Building the Kantorovich potential of five electrons on 9 sites of a honeycomb lattice

A finite lattice model has five electrons, at most two per site. Along two unit vectors at 60°, the sites are A (3,0), B (2,1), C (2,2), D (3,2), E (0,3), F (1,3), G (1,4), H (2,4), J (0,5):

     A
    B
     C D
  E F
     G H
    J

The Coulomb pair energy 60/r is rounded to w = 60, 35, 30, 23, 20, 17, 17, 14 at squared distances r² = 1, 3, 4, 7, 9, 12, 13, 19. A pair on one site has w = 90. The mean occupations are ρ = A 1.35, B 0.75, C 1.5, D 0.45, E 0.2, F 0.35, G 0.15, H 0.15, J 0.1. A plan is a mixture of configurations (lists of occupied sites) with these means, and V is the least mean repulsion of any plan. No quantum state with these occupations has less.

The pair energies are
   A  B  C  D  E  F  G  H  J
A 90 60 35 30 20 23 17 17 14
B    90 60 35 30 35 23 20 17
C       90 60 35 60 35 30 23
D          90 23 35 30 35 20
E             90 60 35 23 30
F                90 60 35 35
G                   90 60 60
H                      90 35
J                         90

Given any potential u on the sites, call a configuration's repulsion minus its sum of u its net energy. If c is the lowest of the 882 net energies, averaging gives V ≥ c + Σ u_i ρ_i. Start from u = 0. The lowest configuration is ADEHJ, so V ≥ c = 30 + 20 + 17 + 14 + 23 + 35 + 20 + 23 + 30 + 35 = 247.

If every lowest configuration has at most k electrons in a set S, but ρ(S) > k, raising u on S by δ gains δ(ρ(S) − k), until a fuller configuration ties. Each step scans many sets for an S with a large gain. It lists the configurations that are lowest, then one that ties with them soonest and its present net energy.
1. S = ABCDFG has ρ = 4.55 but gets 2 from ADEHJ. ABDEG has 4 there, at 303, so δ = 56/2 = 28. Now u = (28, 28, 28, 28, 0, 28, 28, 0, 0), c = 191, V ≥ 318.4.
2. S = ABC has ρ = 3.6 but gets at most 2 from ABDEG, ADEHJ. AACHJ has 3 there, at 310 − 28 − 28 − 28 = 226, so δ = 35. Now u = (63, 63, 63, 28, 0, 28, 28, 0, 0), c = 121, V ≥ 374.4.
3. S = ABCDEF has ρ = 4.6 but gets at most 4 from AACHJ, ABDEG. AACDE has 5 there, at 378 − 63 − 63 − 63 − 28 = 161, so δ = 40. Now u = (103, 103, 103, 68, 40, 68, 28, 0, 0), c = −39, V ≥ 398.4.
4. S = BCH has ρ = 2.4 but gets 1 from AACDE, ABDEG. ABCDE has 2 there, at 388 − 103 − 103 − 103 − 68 − 40 = −29, so δ = 10. Now u = (103, 113, 113, 68, 40, 68, 28, 10, 0), c = −49, V ≥ 412.4.
5. S = BCF has ρ = 2.6 but gets at most 2 from AACDE, ABCDE, ABCEH, ABDEG. ABCFJ has 3 there, at 362 − 103 − 113 − 113 − 68 = −35, so δ = 14. Now u = (103, 127, 127, 68, 40, 82, 28, 10, 0), c = −77, V ≥ 420.8.
6. S = ABC has ρ = 3.6 but gets 3 from ABCDE, ABCEH, ABCFJ. AACCE has 4 there, at 430 − 103 − 103 − 127 − 127 − 40 = −70, so δ = 7. Now u = (110, 134, 134, 68, 40, 82, 28, 10, 0), c = −98, V ≥ 425.
7. S = ABCDH has ρ = 4.2 but gets at most 4 from AACCE, ABCDE, ABCEH, ABCFJ. ABCCH has 5 there, at 437 − 110 − 134 − 134 − 134 − 10 = −85, so δ = 13. Now u = (123, 147, 147, 81, 40, 82, 28, 23, 0), c = −150, V ≥ 427.6.
8. S = ABFGJ has ρ = 2.7 but gets 2 from AACCE, ABCCH, ABCDE, ABCEH. ABCCJ has 3 there, at 417 − 123 − 147 − 147 − 147 = −147, so δ = 3. Now u = (126, 150, 147, 81, 40, 85, 31, 23, 3), c = −156, V ≥ 429.7.
9. S = ABCD has ρ = 4.05 but gets at most 4 from AACCE, ABCCH, ABCCJ, ABCDE, ABCDF, ABCEH, ABCFH. AABCC has 5 there, at 560 − 126 − 126 − 150 − 147 − 147 = −136, so δ = 20. Now u = (146, 170, 167, 101, 40, 85, 31, 23, 3), c = −236, V ≥ 430.7.
10. S = G has ρ = 0.15 but gets none from AABCC, AACCE, ABCCH, ABCCJ, ABCDE, ABCDF. AACCG has 1 there, at 424 − 146 − 146 − 167 − 167 − 31 = −233, so δ = 3. Now u = (146, 170, 167, 101, 40, 85, 34, 23, 3), c = −236, V ≥ 431.15.
11. S = ABEFGHJ has ρ = 3.05 but gets 3 from AABCC, AACCE, AACCG, ABCCH, ABCCJ, ABCDE, ABCDF. ABBDF has 4 there, at 438 − 146 − 170 − 170 − 101 − 85 = −234, so δ = 2. Now u = (148, 172, 167, 101, 42, 87, 36, 25, 5), c = −242, V ≥ 431.25.
12. S = ADHJ has ρ = 2.05 but gets 2 from AABCC, AACCE, AACCG, ABBDF, ABCCH, ABCCJ, ABCDE, ABCDF. AABCD has 3 there, at 495 − 148 − 148 − 172 − 167 − 101 = −241, so δ = 1. Now u = (149, 172, 167, 102, 42, 87, 36, 26, 6), c = −244, V ≥ 431.3.

The lowest configurations can now be mixed into ρ, and such a plan attains the bound:
probability | configuration | repulsion | sum of u
0.3 | ABCDF | 60 + 35 + 30 + 23 + 60 + 35 + 35 + 60 + 60 + 35 = 433 | 677
0.15 | AACCG | 90 + 35 + 35 + 17 + 35 + 35 + 17 + 90 + 35 + 35 = 424 | 668
0.15 | ABCCH | 60 + 35 + 35 + 17 + 60 + 60 + 20 + 90 + 30 + 30 = 437 | 681
0.1 | AACCE | 90 + 35 + 35 + 20 + 35 + 35 + 20 + 90 + 35 + 35 = 430 | 674
0.1 | ABCDE | 60 + 35 + 30 + 20 + 60 + 35 + 30 + 60 + 35 + 23 = 388 | 632
0.05 | AABCC | 90 + 60 + 35 + 35 + 60 + 35 + 35 + 60 + 60 + 90 = 560 | 804
0.05 | AACCJ | 90 + 35 + 35 + 14 + 35 + 35 + 14 + 90 + 23 + 23 = 394 | 638
0.05 | ABBDF | 60 + 60 + 30 + 23 + 90 + 35 + 35 + 35 + 35 + 35 = 438 | 682
0.05 | ABCCJ | 60 + 35 + 35 + 14 + 60 + 60 + 17 + 90 + 23 + 23 = 417 | 661
Hence V = 0.3·433 + 0.15·424 + 0.15·437 + 0.1·430 + 0.1·388 + 0.05·560 + 0.05·394 + 0.05·438 + 0.05·417 = 431.3, which is 199.15 below the mean field, ½Σ_ij w_ij ρ_i ρ_j ≈ 630.45. Relative to that 199.15, the gap was 93% initially, 17% after step 3, 3.2% after step 6, 0.30% after step 9 and 0.025% after step 11.